Three qubits, and one mode with transverse coupling

With Pauli matrices X, Y, Z and an untruncated oscillator a, in units of a's quantum,
H = 0.5(Z₁ + Z₂ + Z₃) + a†a + (0.2(X₁ + X₃) − 0.4X₂)(a + a†).
Bound the ground energy E from below, by sums of squares and by constraints on the ground state's moments.

Bounds are rounded outwards (lower ones down, upper ones up). Gaps and percentages come from the printed numbers.

H is real and commutes with Z₁Z₂Z₃(−1)^(a†a) and the relabelling (3 → 1, 1 → 3). A Ritz state with up to 8 quanta gives E ≤ −1.64826584, which is S ≈ 0.148 below the uncoupled level at −1.500. Dropping the square A†A with A = 0.2(X₁ + X₃) − 0.4X₂ + a leaves −0.24 + 0.5(Z₁ + Z₂ + Z₃) + 0.16(X₁X₂ + X₂X₃) − 0.08X₁X₃, so E ≥ −1.7719, a gap of 0.84 S.

Any other squares A†A may be dropped too, if what remains acts on the qubits alone. Letting A combine a, a† and qubit operators of the same symmetry gives −1.6514, closing 97% of that gap. Further terms in A, the best pair first, with the runners-up in brackets:
Z₂a and Z₂a†: −1.64861, 99.7% closed (in their place, the pair with X₁X₃a would reach about −1.64881 and that with Z₁Z₂Z₃a −1.64895).

Pruned and rounded, such a certificate is H = R + Σ Qᵢⱼvᵢ†vⱼ, with Q positive semidefinite and given by its lower triangle:
v = (X₁ + X₃, i(Y₁ + Y₃), X₂, iY₂, X₁Z₂ + Z₂X₃, a, a†),
Q = [0.076; −0.056, 0.048; −0.121, 0.084, 0.21; 0.097, −0.081, −0.145, 0.142; 0.013, −0.013, −0.015, 0.023, 0.006; 0.142, −0.053, −0.321, 0.091, −0.017, 0.936; 0.058, −0.053, −0.079, 0.091, 0.017, 0, 0.064].
Expanding reproduces H's terms with oscillators, here up to adjoints and relabelling:
X₁a: 0.142 + 0.058 = 0.2
X₂a: −0.321 − 0.079 = −0.4
a†a: 0.936 + 0.064 = 1
iY₁a: 0.053 − 0.053 = 0
iY₂a: −0.091 + 0.091 = 0
X₁Z₂a: −0.017 + 0.017 = 0
What remains is R = −0.676 + 0.388(Z₁ + Z₃) + 0.158Z₂ + 0.196(X₁X₂ + X₂X₃) + 0.162(Y₁Y₂ + Y₂Y₃) − 0.026(Z₁Z₂ + Z₂Z₃) − 0.164X₁X₃ − 0.096Y₁Y₃ − 0.052X₁Z₂X₃, whose lowest eigenvalue gives E ≥ −1.667. This short version closes 85% of the first gap.

Allowing every A that is linear in the oscillator is the same as minimizing ⟨H⟩ over moments of degree 2 with all ⟨A†A⟩ ≥ 0, and gives −1.64826585. An eigenstate also has ⟨[H, O]⟩ = 0.
A ground state has ⟨O†[H, O]⟩ ≥ 0 as well, since O cannot lower its energy. One case limits the fourth moment:
O = a²: ⟨0.4(X₁a†²a + X₃a†²a) − 0.8X₂a†²a + 2a†²a²⟩ ≤ 0.

With O running over the products whose commutator fits the degree, and ⟨Oᵢ†[H, Oⱼ]⟩ a positive matrix, these constraints leave the bound at −1.64826585, a gap of 6.8e-8 S, both at degree 2 (67 moments, 0.1 s) and at degree 4 (161 moments, 1 s). The solver's residuals are bounded with the ground state's ‖aᵏψ‖ ≤ 0.8ᵏ, which follows from taking those powers for O. Maximizing ⟨H⟩ under all the constraints gives E ≤ −1.6482657 with no trial state.

With ⟨H⟩ held below the Ritz bound, the squares and commutators of degree 4, with the limits on fourth moments, enclose these moments of the equal mixture of ground states:
moment | optimum with squares of degree 2 (uncertified) | proved
⟨Z₁⟩ | −0.956 | [−0.9562, −0.9561]
⟨Z₂⟩ | −0.883 | [−0.8828, −0.8827]
⟨X₁a⟩ | −0.180 | [−0.1802, −0.1801]
⟨X₂a⟩ | 0.282 | [0.2822, 0.2823]
⟨a²⟩ | 0.185 | [0.1849, 0.1850]
⟨a†a⟩ | 0.119 | [0.1191, 0.1192]